# Anderson's bound from overlapping clusters, with boundary terms: 10 electrons in 8 orbitals of methyl nitrite with its O2–N–O4 angle at 120°

Methyl nitrite (CH₃NO₂, SMILES CON=O, with its heavy atoms numbered from the left), with its O2–N–O4 angle set to 120°. Bond lengths in Å: N–O4 1.20; C–H5, C–H7 1.09. We keep 10 electrons in 8 atom-centred combinations of RHF/6-31G orbitals, and freeze the other 22. They are 1 = sp(N), 2 = sp(O2), 3 = sp(C→H5), 4 = s(H5), 5 = sp(C→H7), 6 = s(H7), 7 = p(N), 8 = p(O4). Only the Coulomb integrals (pp|qq) and the larger exchange integrals (pq|pq) are kept, and the mean field of the others is included in h. Off-diagonal elements of h that are smaller than 40 millihartree are dropped.

H = Σ h_pq E_pq + ½ Σ (pq|rs) (E_pq E_rs − δ_qr E_ps), where E_pq = a†_p↑ a_q↑ + a†_p↓ a_q↓. It is defined by these rounded integrals, in units of 10 millihartree, with h_pq = h_qp and (pq|rs) = (qp|rs) = (rs|pq). Any others are zero.
h11 = −377, h22 = −398, h33 = −345, h44 = −272, h55 = −345, h66 = −272, h77 = −367, h88 = −305, h12 = −6, h23 = 5, h25 = 5, h34 = −40, h35 = −7, h36 = −5, h45 = −5, h46 = −6, h56 = −40, h78 = −17
(11|11) = 82, (11|22) = 32, (11|33) = 19, (11|44) = 17, (11|55) = 19, (11|66) = 17, (11|77) = 67, (11|88) = 33, (22|22) = 92, (22|33) = 30, (22|44) = 22, (22|55) = 30, (22|66) = 22, (22|77) = 36, (22|88) = 22, (33|33) = 80, (33|44) = 49, (33|55) = 65, (33|66) = 37, (33|77) = 22, (33|88) = 20, (44|44) = 82, (44|55) = 37, (44|66) = 26, (44|77) = 19, (44|88) = 20, (55|55) = 80, (55|66) = 49, (55|77) = 22, (55|88) = 20, (66|66) = 82, (66|77) = 19, (66|88) = 20, (77|77) = 73, (77|88) = 37, (88|88) = 79
(17|17) = 9, (35|35) = 7

Proved bounds are rounded outwards, and the gaps between them come from the printed numbers. Means, estimates and other approximate numbers below are rounded one at a time, so a list of them can miss its exact total in the last digit, and one that shows as zero may just be small. The bounds and gains that are used to compare choices come from unrounded coefficients, so a proof with rounded ones can differ from them. Choices that are combined are tuned again together, so their gains do not simply add.

The aim is to bound the lowest energy E of 10 electrons from below. If H is a sum of terms H_c on small clusters, and each has the lowest level e_c, then every H_c − e_c is a sum of squares, and E ≥ Σ e_c. Let z1 = E_11 − 1 be the excess of electrons in orbital 1, S1 its spin, T12 = E_12 + E_21 a hop and P12 = (E_12² + E_21²)/2 a pair hop, and so on.

## A trial state

For an upper bound use a Gutzwiller state ψ. Start from the determinant with these molecular orbitals, given as unnormalized combinations of orbitals 1 to 8:
two electrons in each of (1, 0, 0, 0, 0, 0, 0, 0), (0, 20, 0, 1, 0, 1, 0, 0), (0, 0, 1, 1, 0, 0, 0, 0), (0, 0, 0, 0, 1, 1, 0, 0) and (0, 0, 0, 0, 0, 0, 13, 20)
Expand it in occupations of the original orbitals, and multiply each term by g_p for every doubly occupied p, with g = (1, 1, 0.95, 0.7, 0.95, 0.7, 0.6, 0.6).
Summing exactly over its determinants gives ⟨z⟩ ≈ (1.00, 1.00, 0.12, −0.12, 0.12, −0.12, −0.23, 0.23) and E ≤ −2192.27.

## Making H short-ranged

Choose a few clusters so that every hop and exchange integral lies in one, preferring those whose couplings are strong and share an orbital: A = {1, 2, 7, 8}, B = {2, 3, 4, 5} and C = {3, 4, 5, 6}. We allow at most three clusters of four orbitals, and stop sooner if an extra one would add little in that respect.
In terms of the z, H has the constant −1861, the linear terms −136.5 z1 − 158 z2 − 66.5 z3 − 41 z4 − 66.5 z5 − 41 z6 − 113 z7 − 93.5 z8, and the repulsion ½ Σ J_pq z_p z_q, with J_pq = (pp|qq) − ½ (pq|pq) for p ≠ q and J_pp = (pp|pp). An exchange integral also contributes (pq|pq)(P_pq − 2 S_p·S_q). The repulsion reaches beyond the clusters, so split it into a part that fits inside them and a long-ranged part W(z) that is a sum of squares when the charges add up to zero. The more is kept inside, the less is lost with W. Tuned numerically for clusters that share each term equally, and rounded, the part inside is
25.8 z1² + 43.4 z2² + 5.2 z3² + 17.8 z4² + 0.6 z5² + 13.2 z6² + 24.3 z7² + 12.2 z8² + 31.8 z1 z2 + 35.6 z1 z7 − 8.2 z1 z8 − 3.4 z2 z3 − 2.3 z2 z4 − 1.2 z2 z5 + 34.3 z2 z7 + 17.3 z2 z8 − 7.9 z3 z4 − 9.4 z3 z5 − 21.4 z3 z6 − 21.1 z4 z5 − 21.6 z4 z6 − 17.2 z5 z6
Exact elimination shows that the rest, W, is nonnegative for charges that add up to zero. So W(z − m) ≥ 0 for m = (1, 1, 0.1, −0.1, 0.1, −0.1, −0.2, 0.2), which is near ⟨z⟩ and has the same sum as z. Dropping that square leaves W(z) − W(z − m), which has at most a constant and terms that are linear in z. Since Σ z = 2, we can also take a tuned chemical potential μ = −12.7 from every linear term and put it in the constant, which matters because the number of electrons in a cluster is not fixed. Then
H ≥ −1910.111 − 89.94 z1 − 137.47 z2 + 0.72 z3 + 15.3 z4 − 1.46 z5 + 13.04 z6 − 68.58 z7 − 31.38 z8 + 25.8 z1² + 43.4 z2² + 5.2 z3² + 17.8 z4² + 0.6 z5² + 13.2 z6² + 24.3 z7² + 12.2 z8² + 31.8 z1 z2 + 35.6 z1 z7 − 8.2 z1 z8 − 3.4 z2 z3 − 2.3 z2 z4 − 1.2 z2 z5 + 34.3 z2 z7 + 17.3 z2 z8 − 7.9 z3 z4 − 9.4 z3 z5 − 21.4 z3 z6 − 21.1 z4 z5 − 21.6 z4 z6 − 17.2 z5 z6 − 6 T12 − 18 S1·S7 + 9 P17 + 5 T23 + 5 T25 − 40 T34 − 7 T35 − 14 S3·S5 + 7 P35 − 5 T36 − 5 T45 − 6 T46 − 40 T56 − 17 T78

## Equal shares

Divide each term about equally among the clusters that contain it:
HA = −89.94 z1 − 68.7 z2 − 68.58 z7 − 31.38 z8 + 25.8 z1² + 21.7 z2² + 24.3 z7² + 12.2 z8² + 31.8 z1 z2 − 6 T12 + 35.6 z1 z7 − 18 S1·S7 + 9 P17 − 8.2 z1 z8 + 34.3 z2 z7 + 17.3 z2 z8 − 17 T78
HB = −68.77 z2 + 0.4 z3 + 7.7 z4 − 0.7 z5 + 21.7 z2² + 2.6 z3² + 8.9 z4² + 0.3 z5² − 3.4 z2 z3 + 5 T23 − 2.3 z2 z4 − 1.2 z2 z5 + 5 T25 − 4 z3 z4 − 20 T34 − 4.7 z3 z5 − 3.5 T35 − 7 S3·S5 + 3.5 P35 − 10.6 z4 z5 − 2.5 T45
HC = 0.32 z3 + 7.6 z4 − 0.76 z5 + 13.04 z6 + 2.6 z3² + 8.9 z4² + 0.3 z5² + 13.2 z6² − 3.9 z3 z4 − 20 T34 − 4.7 z3 z5 − 3.5 T35 − 7 S3·S5 + 3.5 P35 − 21.4 z3 z6 − 5 T36 − 10.5 z4 z5 − 2.5 T45 − 21.6 z4 z6 − 6 T46 − 17.2 z5 z6 − 40 T56

| cluster | lowest level, rounded down, with its three best numbers of electrons |
| --- | --- |
| A | −86.87 with 5 (doublet); −102.7 with 6 (triplet); −101.06 with 7 (doublet) |
| B | −82.26 with 4 (singlet); −82.22 with 5 (doublet); −82.16 with 6 (singlet) |
| C | −85.3 with 2 (singlet); −91.43 with 3 (doublet); −100.64 with 4 (singlet) |

So E ≥ −1910.111 − 102.7 − 82.26 − 100.64 = −2195.711.

## Where the clusters disagree

The bound can be low because we dropped a square, or because the separate ground states of the clusters fail to fit together into one state of all the electrons. To fit, they must at least agree about the orbitals that they share. We compare seven types of operator on those orbitals: charges, squared charges, products of charges, hops, spin couplings, pair hops and hops times charges, by which we mean (z_p + z_q) T_pq. Here are the means in those ground states, for up to three operators of each type, on which they differ most.

| operator | in each cluster | in ψ |
| --- | --- | --- |
| z2 | 0.03 in A, 0.98 in B | 1.00 |
| z4 | −0.24 in B, −0.11 in C | −0.12 |
| z5 | −0.92 in B, 0.12 in C | 0.12 |
| z2² | 0.03 in A, 0.98 in B | 1.00 |
| z4² | 0.45 in B, 0.41 in C | 0.41 |
| z5² | 0.93 in B, 0.42 in C | 0.41 |
| T34 | 1.86 in B, 1.95 in C | 1.94 |
| S3·S4 | −0.39 in B, −0.44 in C | −0.44 |
| P34 | 0.36 in B, 0.40 in C | 0.39 |
| (z3 + z4) T34 | −0.06 in B, 0.00 in C | 0.00 |
| z3 z5 | −0.21 in B, 0.00 in C | 0.02 |
| T35 | 0.52 in B, −0.09 in C | 0.00 |
| S3·S5 | −0.02 in B, 0.01 in C | 0.00 |
| (z3 + z5) T35 | −0.24 in B, 0.00 in C | 0.00 |
| z4 z5 | 0.21 in B, 0.00 in C | −0.01 |
| T45 | 0.39 in B, −0.06 in C | 0.00 |
| (z4 + z5) T45 | −0.24 in B, 0.01 in C | 0.00 |

Adding x times an operator to one cluster and taking it from another leaves the sum unchanged. To first order it raises the bound by x times the difference of the means, so it should be added where its mean is larger. But that holds only until another level of a cluster becomes its lowest, which can be almost at once, as tuning μ tends to leave two levels nearly tied. So the means are only a guide. Even operators that aren't in H can be moved.

Here is the bound when some types of operator may be moved in the best way, with μ and the split of the repulsion tuned again each time (computed, not proved). With exactly equal shares it is about −2195.42, and all the types together would give about −2194.37. To find which of them matter, add them one at a time, best first. Stop at four, or once all the rest would gain less than 1 millihartree or 8% of the remaining gap to the upper bound. Besides rounding, two things can make a proof fall short of these bounds: its tuning favours small coefficients, and leaves W a safety margin.

Alone: charges, −2195.25; squared charges, −2195.33; products of charges, −2195.26; hops, −2194.62; spin couplings, −2195.31; pair hops, −2195.41; hops times charges, −2195.31. Take the hops.

Adding next: charges, −2194.51; squared charges, −2194.55; products of charges, −2194.52; spin couplings, −2194.59; pair hops, −2194.59; hops times charges, −2194.59. Take the charges.

## A second bound

Tuned again for that choice, and rounded, the part inside is
21.3 z1² + 37.2 z2² + 9.1 z3² + 21.8 z4² + 0.3 z5² + 13.3 z6² + 19 z7² + 6.8 z8² + 9.9 z1 z2 + 25.6 z1 z7 − 18.3 z1 z8 + 0.8 z2 z3 − 0.2 z2 z4 + z2 z5 + 13.9 z2 z7 − 7.1 z2 z8 + 10.9 z3 z5 − 0.6 z3 z6 − 0.1 z4 z6 − 17.3 z5 z6 − 10.9 z7 z8
Exact elimination shows that the new W is also nonnegative for charges that add up to zero. With the same m, and μ = −11.7,
H ≥ −1941.095 − 60.02 z1 − 103.8 z2 − 4.42 z3 + 12.25 z4 − 4.53 z5 + 12.14 z6 − 39.12 z7 + 2.1 z8 + 21.3 z1² + 37.2 z2² + 9.1 z3² + 21.8 z4² + 0.3 z5² + 13.3 z6² + 19 z7² + 6.8 z8² + 9.9 z1 z2 + 25.6 z1 z7 − 18.3 z1 z8 + 0.8 z2 z3 − 0.2 z2 z4 + z2 z5 + 13.9 z2 z7 − 7.1 z2 z8 + 10.9 z3 z5 − 0.6 z3 z6 − 0.1 z4 z6 − 17.3 z5 z6 − 10.9 z7 z8 − 6 T12 − 18 S1·S7 + 9 P17 + 5 T23 + 5 T25 − 40 T34 − 7 T35 − 14 S3·S5 + 7 P35 − 5 T36 − 5 T45 − 6 T46 − 40 T56 − 17 T78

Letting the hops and charges move, and rounding, gives
HA = −60.02 z1 − 26.9 z2 − 39.12 z7 + 2.1 z8 + 21.3 z1² + 18.6 z2² + 19 z7² + 6.8 z8² + 9.9 z1 z2 − 6 T12 + 25.6 z1 z7 − 18 S1·S7 + 9 P17 − 18.3 z1 z8 + 13.9 z2 z7 − 7.1 z2 z8 − 10.9 z7 z8 − 17 T78
HB = −76.9 z2 − 2.2 z3 + 6.9 z4 − 2.1 z5 + 18.6 z2² + 4.5 z3² + 10.9 z4² + 0.1 z5² + 0.8 z2 z3 + 5 T23 − 0.2 z2 z4 + z2 z5 + 5 T25 − 20.9 T34 + 5.5 z3 z5 − 0.3 T35 − 7 S3·S5 + 3.5 P35 − 0.2 T45
HC = −2.22 z3 + 5.35 z4 − 2.43 z5 + 12.14 z6 + 4.6 z3² + 10.9 z4² + 0.2 z5² + 13.3 z6² − 19.1 T34 + 5.4 z3 z5 − 6.7 T35 − 7 S3·S5 + 3.5 P35 − 0.6 z3 z6 − 5 T36 − 4.8 T45 − 0.1 z4 z6 − 6 T46 − 17.3 z5 z6 − 40 T56

| cluster | lowest level, rounded down, with its three best numbers of electrons |
| --- | --- |
| A | −60.35 with 5 (doublet); −60.38 with 6 (triplet); −60.4 with 7 (doublet) |
| B | −94.61 with 4 (singlet); −94.48 with 5 (doublet); −94.5 with 6 (singlet) |
| C | −87.54 with 3 (doublet); −98.72 with 4 (singlet); −77.8 with 5 (doublet) |

So E ≥ −1941.095 − 60.4 − 94.61 − 98.72 = −2194.825.

The lower bound is at most 2.56 below the upper bound. Evaluating each nonnegative part in ψ shows where that slack lies.

| part | slack |
| --- | --- |
| the dropped square W(z − m) | 1.56 |
| cluster A, above its lowest level | 0.32 |
| cluster B, above its lowest level | 0.41 |
| cluster C, above its lowest level | 0.25 |
| rounding of the total and of the rows above | 0.02 |

## Result

So, rounding outwards, −2194.83 ≤ E ≤ −2192.27 is proved for this Hamiltonian. The window is 2.56 wide (about 26 millihartree). Diagonalizing in floating point gives E ≈ −2192.82, which isn't part of the proof.

# The same method for 10 electrons in 8 orbitals of methyl nitrite with its O2–N–O4 angle at 160°

Methyl nitrite (CH₃NO₂, SMILES CON=O, with its heavy atoms numbered from the left), with its O2–N–O4 angle set to 160°. Bond lengths in Å: N–O4 1.20; C–H5, C–H7 1.09. We keep 10 electrons in 8 atom-centred combinations of RHF/6-31G orbitals, and freeze the other 22. They are 1 = sp(N), 2 = sp(O2), 3 = sp(C→H5), 4 = s(H5), 5 = sp(C→H7), 6 = s(H7), 7 = p(N), 8 = p(O4). Only the Coulomb integrals (pp|qq) and the larger exchange integrals (pq|pq) are kept, and the mean field of the others is included in h. Off-diagonal elements of h that are smaller than 40 millihartree are dropped.

H = Σ h_pq E_pq + ½ Σ (pq|rs) (E_pq E_rs − δ_qr E_ps), where E_pq = a†_p↑ a_q↑ + a†_p↓ a_q↓. It is defined by these rounded integrals, in units of 10 millihartree, with h_pq = h_qp and (pq|rs) = (qp|rs) = (rs|pq). Any others are zero.
h11 = −372, h22 = −407, h33 = −343, h44 = −269, h55 = −343, h66 = −269, h77 = −365, h88 = −288, h12 = −10, h23 = 4, h25 = 4, h34 = −40, h35 = −7, h36 = −5, h45 = −5, h46 = −6, h56 = −40, h78 = −17
(11|11) = 81, (11|22) = 34, (11|33) = 20, (11|44) = 18, (11|55) = 20, (11|66) = 18, (11|77) = 66, (11|88) = 35, (22|22) = 93, (22|33) = 30, (22|44) = 22, (22|55) = 30, (22|66) = 22, (22|77) = 36, (22|88) = 21, (33|33) = 80, (33|44) = 49, (33|55) = 65, (33|66) = 37, (33|77) = 22, (33|88) = 16, (44|44) = 82, (44|55) = 37, (44|66) = 26, (44|77) = 19, (44|88) = 16, (55|55) = 80, (55|66) = 49, (55|77) = 22, (55|88) = 16, (66|66) = 82, (66|77) = 19, (66|88) = 16, (77|77) = 73, (77|88) = 38, (88|88) = 80
(17|17) = 6, (35|35) = 7

The aim is to bound the lowest energy E of 10 electrons from below.

## A trial state

For an upper bound use a Gutzwiller state ψ. Start from the determinant with these molecular orbitals, given as unnormalized combinations of orbitals 1 to 8:
two electrons in each of (1, 0, 0, 0, 0, 0, 0, 0), (0, 50, −1, 1, −1, 1, 0, 0), (0, 0, 50, 49, 0, 0, 0, −1), (0, 0, 0, 0, 50, 49, 0, 1) and (0, 0, 0, 0, 0, 0, 33, 50)
Expand it in occupations of the original orbitals, and multiply each term by g_p for every doubly occupied p, with g = (0.75, 0.75, 0.95, 0.7, 0.95, 0.7, 0.6, 0.6).
Summing exactly over its determinants gives ⟨z⟩ ≈ (1.00, 1.00, 0.14, −0.14, 0.14, −0.14, −0.22, 0.22) and E ≤ −2167.32.

## Making H short-ranged

Choose a few clusters so that every hop and exchange integral lies in one, preferring those whose couplings are strong and share an orbital: A = {1, 2, 7, 8}, B = {2, 3, 4, 5} and C = {3, 4, 5, 6}. We allow at most three clusters of four orbitals, and stop sooner if an extra one would add little in that respect.
In terms of the z, H has the constant −1843.5, the linear terms −123.5 z1 − 165.5 z2 − 67.5 z3 − 41 z4 − 67.5 z5 − 41 z6 − 109.5 z7 − 90 z8, and the repulsion ½ Σ J_pq z_p z_q, with J_pq = (pp|qq) − ½ (pq|pq) for p ≠ q and J_pp = (pp|pp). An exchange integral also contributes (pq|pq)(P_pq − 2 S_p·S_q). The repulsion reaches beyond the clusters, so split it into a part that fits inside them and a long-ranged part W(z) that is a sum of squares when the charges add up to zero. Tuned numerically for clusters that share each term equally, and rounded, the part inside is
11.3 z1² + 34.8 z2² + 8.2 z3² + 21.4 z4² + 0.4 z5² + 13.5 z6² + 14.4 z7² + 6.2 z8² + 22.1 z1 z2 + 12.5 z1 z7 − 26.5 z1 z8 − 5.8 z2 z3 − 4.9 z2 z4 − 0.9 z2 z5 + 23 z2 z7 + 7.9 z2 z8 − 1.2 z3 z4 − 4.7 z3 z5 − 16.2 z3 z6 − 15.7 z4 z5 − 15.7 z4 z6 − 17.1 z5 z6 − 15.5 z7 z8
Exact elimination shows that the rest, W, is nonnegative for charges that add up to zero. So W(z − m) ≥ 0 for m = (1, 1, 0.1, −0.1, 0.1, −0.1, −0.2, 0.2), which is near ⟨z⟩ and has the same sum as z. Dropping that square leaves W(z) − W(z − m), which has at most a constant and terms that are linear in z. Since Σ z = 2, we can also take a tuned chemical potential μ = −13.4 from every linear term and put it in the constant, which matters because the number of electrons in a cluster is not fixed. Then
H ≥ −1927.518 − 37.2 z1 − 115 z2 + 3.14 z3 + 18.9 z4 − 1.74 z5 + 14.06 z6 − 30.14 z7 + 0.82 z8 + 11.3 z1² + 34.8 z2² + 8.2 z3² + 21.4 z4² + 0.4 z5² + 13.5 z6² + 14.4 z7² + 6.2 z8² + 22.1 z1 z2 + 12.5 z1 z7 − 26.5 z1 z8 − 5.8 z2 z3 − 4.9 z2 z4 − 0.9 z2 z5 + 23 z2 z7 + 7.9 z2 z8 − 1.2 z3 z4 − 4.7 z3 z5 − 16.2 z3 z6 − 15.7 z4 z5 − 15.7 z4 z6 − 17.1 z5 z6 − 15.5 z7 z8 − 10 T12 − 12 S1·S7 + 6 P17 + 4 T23 + 4 T25 − 40 T34 − 7 T35 − 14 S3·S5 + 7 P35 − 5 T36 − 5 T45 − 6 T46 − 40 T56 − 17 T78

## Equal shares

Divide each term about equally among the clusters that contain it:
HA = −37.2 z1 − 57.5 z2 − 30.14 z7 + 0.82 z8 + 11.3 z1² + 17.4 z2² + 14.4 z7² + 6.2 z8² + 22.1 z1 z2 − 10 T12 + 12.5 z1 z7 − 12 S1·S7 + 6 P17 − 26.5 z1 z8 + 23 z2 z7 + 7.9 z2 z8 − 15.5 z7 z8 − 17 T78
HB = −57.5 z2 + 1.6 z3 + 9.4 z4 − 0.9 z5 + 17.4 z2² + 4.1 z3² + 10.7 z4² + 0.2 z5² − 5.8 z2 z3 + 4 T23 − 4.9 z2 z4 − 0.9 z2 z5 + 4 T25 − 0.6 z3 z4 − 20 T34 − 2.4 z3 z5 − 3.5 T35 − 7 S3·S5 + 3.5 P35 − 7.8 z4 z5 − 2.5 T45
HC = 1.54 z3 + 9.5 z4 − 0.84 z5 + 14.06 z6 + 4.1 z3² + 10.7 z4² + 0.2 z5² + 13.5 z6² − 0.6 z3 z4 − 20 T34 − 2.3 z3 z5 − 3.5 T35 − 7 S3·S5 + 3.5 P35 − 16.2 z3 z6 − 5 T36 − 7.9 z4 z5 − 2.5 T45 − 15.7 z4 z6 − 6 T46 − 17.1 z5 z6 − 40 T56

| cluster | lowest level, rounded down, with its three best numbers of electrons |
| --- | --- |
| A | −67.11 with 5 (doublet); −67.13 with 6 (singlet); −67.1 with 7 (doublet) |
| B | −75.07 with 4 (singlet); −75.13 with 5 (doublet); −75.14 with 6 (singlet) |
| C | −81.28 with 2 (singlet); −91.07 with 3 (doublet); −100.82 with 4 (singlet) |

So E ≥ −1927.518 − 67.13 − 75.14 − 100.82 = −2170.608.

## Where the clusters disagree

The bound can be low because we dropped a square, or because the separate ground states of the clusters fail to fit together into one state of all the electrons. Here are the means in those ground states, for up to three operators of each type, on which they differ most.

| operator | in each cluster | in ψ |
| --- | --- | --- |
| z3 | 0.05 in B, 0.12 in C | 0.14 |
| z4 | −0.04 in B, −0.12 in C | −0.14 |
| z5 | 1.00 in B, 0.13 in C | 0.14 |
| z5² | 1.00 in B, 0.42 in C | 0.41 |
| z3 z5 | 0.05 in B, 0.00 in C | 0.02 |
| T35 | 0.06 in B, −0.09 in C | 0.00 |
| (z3 + z5) T35 | 0.05 in B, 0.00 in C | 0.00 |
| z4 z5 | −0.05 in B, 0.00 in C | −0.02 |

Here is the bound when some types of operator may be moved in the best way, with μ and the split of the repulsion tuned again each time (computed, not proved). With exactly equal shares it is about −2170.37, and all the types together would give about −2169.35.

Alone: charges, −2170.19; squared charges, −2170.31; products of charges, −2170.24; hops, −2169.54; spin couplings, −2170.27; pair hops, −2170.36; hops times charges, −2170.24. Take the hops.

Adding next: charges, −2169.46; squared charges, −2169.48; products of charges, −2169.46; spin couplings, −2169.51; pair hops, −2169.51; hops times charges, −2169.52. Take the charges.

## A second bound

Tuned again for that choice, and rounded, the part inside is
15.9 z1² + 38.1 z2² + 8.8 z3² + 22.1 z4² + 0.3 z5² + 14 z6² + 15.6 z7² + 6.7 z8² + 10.3 z1 z2 + 17.8 z1 z7 − 21.8 z1 z8 + 13.1 z2 z7 − 4.4 z2 z8 + 9.7 z3 z5 − 1.2 z3 z6 − 0.7 z4 z5 − 16.7 z5 z6 − 13.9 z7 z8
Exact elimination shows that the new W is also nonnegative for charges that add up to zero. With the same m, and μ = −8.5,
H ≥ −1922.032 − 39.38 z1 − 114.4 z2 − 7.5 z3 + 9.19 z4 − 7.42 z5 + 9.29 z6 − 30.28 z7 + 3.64 z8 + 15.9 z1² + 38.1 z2² + 8.8 z3² + 22.1 z4² + 0.3 z5² + 14 z6² + 15.6 z7² + 6.7 z8² + 10.3 z1 z2 + 17.8 z1 z7 − 21.8 z1 z8 + 13.1 z2 z7 − 4.4 z2 z8 + 9.7 z3 z5 − 1.2 z3 z6 − 0.7 z4 z5 − 16.7 z5 z6 − 13.9 z7 z8 − 10 T12 − 12 S1·S7 + 6 P17 + 4 T23 + 4 T25 − 40 T34 − 7 T35 − 14 S3·S5 + 7 P35 − 5 T36 − 5 T45 − 6 T46 − 40 T56 − 17 T78

Letting the hops and charges move, and rounding, gives
HA = −39.38 z1 − 33.6 z2 − 30.28 z7 + 3.64 z8 + 15.9 z1² + 19.1 z2² + 15.6 z7² + 6.7 z8² + 10.3 z1 z2 − 10 T12 + 17.8 z1 z7 − 12 S1·S7 + 6 P17 − 21.8 z1 z8 + 13.1 z2 z7 − 4.4 z2 z8 − 13.9 z7 z8 − 17 T78
HB = −80.8 z2 − 3.8 z3 + 4.7 z4 − z5 + 19 z2² + 4.4 z3² + 11.1 z4² + 0.1 z5² + 4 T23 + 4 T25 − 20.5 T34 + 4.8 z3 z5 − 0.2 T35 − 7 S3·S5 + 3.5 P35 − 0.3 z4 z5 − 0.1 T45
HC = −3.7 z3 + 4.49 z4 − 6.42 z5 + 9.29 z6 + 4.4 z3² + 11 z4² + 0.2 z5² + 14 z6² − 19.5 T34 + 4.9 z3 z5 − 6.8 T35 − 7 S3·S5 + 3.5 P35 − 1.2 z3 z6 − 5 T36 − 0.4 z4 z5 − 4.9 T45 − 6 T46 − 16.7 z5 z6 − 40 T56

| cluster | lowest level, rounded down, with its three best numbers of electrons |
| --- | --- |
| A | −50.93 with 5 (doublet); −50.95 with 6 (triplet); −50.88 with 7 (doublet) |
| B | −96.96 with 4 (singlet); −96.94 with 5 (doublet); −97 with 6 (singlet) |
| C | −86.38 with 3 (doublet); −99.71 with 4 (singlet); −79.66 with 5 (doublet) |

So E ≥ −1922.032 − 50.95 − 97 − 99.71 = −2169.692.

The lower bound is at most 2.38 below the upper bound.

| part | slack |
| --- | --- |
| the dropped square W(z − m) | 1.53 |
| cluster A, above its lowest level | 0.29 |
| cluster B, above its lowest level | 0.26 |
| cluster C, above its lowest level | 0.29 |
| rounding of the total and of the rows above | 0.01 |

## Result

So, rounding outwards, −2169.70 ≤ E ≤ −2167.32 is proved for this Hamiltonian. The window is 2.38 wide (about 24 millihartree). Diagonalizing in floating point gives E ≈ −2167.87, which isn't part of the proof.

# The same method for 10 electrons in 8 orbitals of methyl nitrite with its O2–N–O4 angle at 180°

Methyl nitrite (CH₃NO₂, SMILES CON=O, with its heavy atoms numbered from the left), with its O2–N–O4 angle set to 180°. Its heavy atoms lie in the xy plane. Bond lengths in Å: N–O4 1.20; C–H5, C–H7 1.09. We keep 10 electrons in 8 atom-centred combinations of RHF/6-31G orbitals, and freeze the other 22. They are 1 = p(N), 2 = sp(O2), 3 = sp(C→H5), 4 = s(H5), 5 = sp(C→H7), 6 = s(H7), 7 = pz(N), 8 = pz(O4). Only the Coulomb integrals (pp|qq) and the larger exchange integrals (pq|pq) are kept, and the mean field of the others is included in h. Off-diagonal elements of h that are smaller than 40 millihartree are dropped.

H = Σ h_pq E_pq + ½ Σ (pq|rs) (E_pq E_rs − δ_qr E_ps), where E_pq = a†_p↑ a_q↑ + a†_p↓ a_q↓. It is defined by these rounded integrals, in units of 10 millihartree, with h_pq = h_qp and (pq|rs) = (qp|rs) = (rs|pq). Any others are zero.
h11 = −363, h22 = −404, h33 = −346, h44 = −271, h55 = −346, h66 = −271, h77 = −363, h88 = −284, h12 = −8, h23 = 4, h25 = 4, h34 = −40, h35 = −6, h36 = −5, h45 = −5, h46 = −6, h56 = −40, h78 = −17
(11|11) = 72, (11|22) = 33, (11|33) = 22, (11|44) = 20, (11|55) = 22, (11|66) = 20, (11|77) = 65, (11|88) = 37, (22|22) = 94, (22|33) = 30, (22|44) = 22, (22|55) = 30, (22|66) = 22, (22|77) = 35, (22|88) = 20, (33|33) = 80, (33|44) = 49, (33|55) = 65, (33|66) = 37, (33|77) = 22, (33|88) = 15, (44|44) = 82, (44|55) = 37, (44|66) = 26, (44|77) = 19, (44|88) = 15, (55|55) = 80, (55|66) = 49, (55|77) = 22, (55|88) = 15, (66|66) = 82, (66|77) = 19, (66|88) = 15, (77|77) = 73, (77|88) = 38, (88|88) = 80
(17|17) = 4, (35|35) = 7

The aim is to bound the lowest energy E of 10 electrons from below.

## A trial state

For an upper bound use a Gutzwiller state ψ. Start from the determinant with these molecular orbitals, given as unnormalized combinations of orbitals 1 to 8:
two electrons in each of (1, 0, 0, 0, 0, 0, 0, 0), (0, 50, 0, 1, 0, 1, 0, 0), (0, 0, 25, 21, 0, 0, 0, 0), (0, 0, 0, 0, 25, 21, 0, 0) and (0, 0, 0, 0, 0, 0, 17, 25)
Expand it in occupations of the original orbitals, and multiply each term by g_p for every doubly occupied p, with g = (0.65, 0.65, 0.8, 0.8, 0.8, 0.8, 0.6, 0.6).
Summing exactly over its determinants gives ⟨z⟩ ≈ (1.00, 1.00, 0.14, −0.14, 0.14, −0.14, −0.21, 0.21) and E ≤ −2147.18.

## Making H short-ranged

Choose a few clusters so that every hop and exchange integral lies in one, preferring those whose couplings are strong and share an orbital: A = {1, 2, 7, 8}, B = {2, 3, 4, 5} and C = {3, 4, 5, 6}. We allow at most three clusters of four orbitals, and stop sooner if an extra one would add little in that respect.
In terms of the z, H has the constant −1832.5, the linear terms −110 z1 − 165 z2 − 69.5 z3 − 42 z4 − 69.5 z5 − 42 z6 − 108.5 z7 − 89 z8, and the repulsion ½ Σ J_pq z_p z_q, with J_pq = (pp|qq) − ½ (pq|pq) for p ≠ q and J_pp = (pp|pp). An exchange integral also contributes (pq|pq)(P_pq − 2 S_p·S_q). The repulsion reaches beyond the clusters, so split it into a part that fits inside them and a long-ranged part W(z) that is a sum of squares when the charges add up to zero. Tuned numerically for clusters that share each term equally, and rounded, the part inside is
12.8 z1² + 41 z2² + 7.3 z3² + 20.1 z4² + 0.4 z5² + 13.2 z6² + 19.6 z7² + 12.6 z8² + 22.9 z1 z2 + 23.3 z1 z7 − 12.4 z1 z8 − 2.8 z2 z3 − 1.9 z2 z4 − z2 z5 + 26.5 z2 z7 + 12.8 z2 z8 − 3.5 z3 z4 − 7.2 z3 z5 − 19 z3 z6 − 18.6 z4 z5 − 18.9 z4 z6 − 17.4 z5 z6 − 3.9 z7 z8
Exact elimination shows that the rest, W, is nonnegative for charges that add up to zero. So W(z − m) ≥ 0 for m = (1, 1, 0.1, −0.1, 0.1, −0.1, −0.2, 0.2), which is near ⟨z⟩ and has the same sum as z. Dropping that square leaves W(z) − W(z − m), which has at most a constant and terms that are linear in z. Since Σ z = 2, we can also take a tuned chemical potential μ = −13.6 from every linear term and put it in the constant, which matters because the number of electrons in a cluster is not fixed. Then
H ≥ −1902.887 − 37.56 z1 − 127.77 z2 + 0.06 z3 + 16.84 z4 − 1.71 z5 + 14.99 z6 − 44.48 z7 − 16.22 z8 + 12.8 z1² + 41 z2² + 7.3 z3² + 20.1 z4² + 0.4 z5² + 13.2 z6² + 19.6 z7² + 12.6 z8² + 22.9 z1 z2 + 23.3 z1 z7 − 12.4 z1 z8 − 2.8 z2 z3 − 1.9 z2 z4 − z2 z5 + 26.5 z2 z7 + 12.8 z2 z8 − 3.5 z3 z4 − 7.2 z3 z5 − 19 z3 z6 − 18.6 z4 z5 − 18.9 z4 z6 − 17.4 z5 z6 − 3.9 z7 z8 − 8 T12 − 8 S1·S7 + 4 P17 + 4 T23 + 4 T25 − 40 T34 − 6 T35 − 14 S3·S5 + 7 P35 − 5 T36 − 5 T45 − 6 T46 − 40 T56 − 17 T78

## Equal shares

Divide each term about equally among the clusters that contain it:
HA = −37.56 z1 − 63.9 z2 − 44.48 z7 − 16.22 z8 + 12.8 z1² + 20.5 z2² + 19.6 z7² + 12.6 z8² + 22.9 z1 z2 − 8 T12 + 23.3 z1 z7 − 8 S1·S7 + 4 P17 − 12.4 z1 z8 + 26.5 z2 z7 + 12.8 z2 z8 − 3.9 z7 z8 − 17 T78
HB = −63.87 z2 + 8.4 z4 − 0.9 z5 + 20.5 z2² + 3.6 z3² + 10.1 z4² + 0.2 z5² − 2.8 z2 z3 + 4 T23 − 1.9 z2 z4 − z2 z5 + 4 T25 − 1.8 z3 z4 − 20 T34 − 3.6 z3 z5 − 3 T35 − 7 S3·S5 + 3.5 P35 − 9.3 z4 z5 − 2.5 T45
HC = 0.06 z3 + 8.44 z4 − 0.81 z5 + 14.99 z6 + 3.7 z3² + 10 z4² + 0.2 z5² + 13.2 z6² − 1.7 z3 z4 − 20 T34 − 3.6 z3 z5 − 3 T35 − 7 S3·S5 + 3.5 P35 − 19 z3 z6 − 5 T36 − 9.3 z4 z5 − 2.5 T45 − 18.9 z4 z6 − 6 T46 − 17.4 z5 z6 − 40 T56

| cluster | lowest level, rounded down, with its three best numbers of electrons |
| --- | --- |
| A | −67.95 with 5 (doublet); −67.98 with 6 (singlet); −56.48 with 7 (doublet) |
| B | −78.22 with 4 (singlet); −78.34 with 5 (doublet); −78.46 with 6 (singlet) |
| C | −82.4 with 2 (singlet); −90.88 with 3 (doublet); −101.03 with 4 (singlet) |

So E ≥ −1902.887 − 67.98 − 78.46 − 101.03 = −2150.357.

## Where the clusters disagree

The bound can be low because we dropped a square, or because the separate ground states of the clusters fail to fit together into one state of all the electrons. Here are the means in those ground states, for up to three operators of each type, on which they differ most.

| operator | in each cluster | in ψ |
| --- | --- | --- |
| z3 | 0.06 in B, 0.12 in C | 0.14 |
| z4 | −0.05 in B, −0.13 in C | −0.14 |
| z5 | 1.00 in B, 0.13 in C | 0.14 |
| z5² | 1.00 in B, 0.42 in C | 0.40 |
| z3 z5 | 0.06 in B, 0.00 in C | 0.02 |
| T35 | 0.02 in B, −0.11 in C | 0.00 |
| (z3 + z5) T35 | 0.02 in B, −0.01 in C | 0.00 |
| z4 z5 | −0.05 in B, 0.00 in C | −0.02 |
| T45 | −0.01 in B, −0.06 in C | 0.00 |

Here is the bound when some types of operator may be moved in the best way, with μ and the split of the repulsion tuned again each time (computed, not proved). With exactly equal shares it is about −2150.09, and all the types together would give about −2149.13.

Alone: charges, −2149.93; squared charges, −2150.03; products of charges, −2149.97; hops, −2149.32; spin couplings, −2150.01; pair hops, −2150.08; hops times charges, −2149.98. Take the hops.

Adding next: charges, −2149.23; squared charges, −2149.26; products of charges, −2149.23; spin couplings, −2149.28; pair hops, −2149.29; hops times charges, −2149.30. Take the charges.

## A second bound

Tuned again for that choice, and rounded, the part inside is
10.2 z1² + 38.9 z2² + 8.8 z3² + 22.1 z4² + 0.3 z5² + 13.8 z6² + 16.3 z7² + 8.6 z8² + 8.2 z1 z2 + 17.4 z1 z7 − 19.1 z1 z8 + 13 z2 z7 − 3.3 z2 z8 + 10 z3 z5 − z3 z6 − 0.5 z4 z5 − 16.8 z5 z6 − 11.2 z7 z8
Exact elimination shows that the new W is also nonnegative for charges that add up to zero. With the same m, and μ = −5.8,
H ≥ −1907.178 − 25.3 z1 − 116.34 z2 − 10.41 z3 + 7.27 z4 − 10.34 z5 + 7.34 z6 − 32.74 z7 − 1.08 z8 + 10.2 z1² + 38.9 z2² + 8.8 z3² + 22.1 z4² + 0.3 z5² + 13.8 z6² + 16.3 z7² + 8.6 z8² + 8.2 z1 z2 + 17.4 z1 z7 − 19.1 z1 z8 + 13 z2 z7 − 3.3 z2 z8 + 10 z3 z5 − z3 z6 − 0.5 z4 z5 − 16.8 z5 z6 − 11.2 z7 z8 − 8 T12 − 8 S1·S7 + 4 P17 + 4 T23 + 4 T25 − 40 T34 − 6 T35 − 14 S3·S5 + 7 P35 − 5 T36 − 5 T45 − 6 T46 − 40 T56 − 17 T78

Letting the hops and charges move, and rounding, gives
HA = −25.3 z1 − 33.5 z2 − 32.74 z7 − 1.08 z8 + 10.2 z1² + 19.4 z2² + 16.3 z7² + 8.6 z8² + 8.2 z1 z2 − 8 T12 + 17.4 z1 z7 − 8 S1·S7 + 4 P17 − 19.1 z1 z8 + 13 z2 z7 − 3.3 z2 z8 − 11.2 z7 z8 − 17 T78
HB = −82.84 z2 − 5.2 z3 + 3.9 z4 − z5 + 19.5 z2² + 4.4 z3² + 11.1 z4² + 0.1 z5² + 4 T23 + 4 T25 − 20.7 T34 + 5 z3 z5 + 0.2 T35 − 7 S3·S5 + 3.5 P35 − 0.3 z4 z5 − 0.1 T45
HC = −5.21 z3 + 3.37 z4 − 9.34 z5 + 7.34 z6 + 4.4 z3² + 11 z4² + 0.2 z5² + 13.8 z6² − 19.3 T34 + 5 z3 z5 − 6.2 T35 − 7 S3·S5 + 3.5 P35 − z3 z6 − 5 T36 − 0.2 z4 z5 − 4.9 T45 − 6 T46 − 16.8 z5 z6 − 40 T56

| cluster | lowest level, rounded down, with its three best numbers of electrons |
| --- | --- |
| A | −43.72 with 5 (doublet); −43.73 with 6 (singlet); −43.76 with 7 (doublet) |
| B | −99.05 with 4 (singlet); −98.95 with 5 (doublet); −98.96 with 6 (singlet) |
| C | −84.49 with 3 (doublet); −99.55 with 4 (singlet); −80.96 with 5 (doublet) |

So E ≥ −1907.178 − 43.76 − 99.05 − 99.55 = −2149.538.

The lower bound is at most 2.36 below the upper bound.

| part | slack |
| --- | --- |
| the dropped square W(z − m) | 1.54 |
| cluster A, above its lowest level | 0.17 |
| cluster B, above its lowest level | 0.39 |
| cluster C, above its lowest level | 0.25 |
| rounding of the total and of the rows above | 0.01 |

## Result

So, rounding outwards, −2149.54 ≤ E ≤ −2147.18 is proved for this Hamiltonian. The window is 2.36 wide (about 24 millihartree). Diagonalizing in floating point gives E ≈ −2147.65, which isn't part of the proof.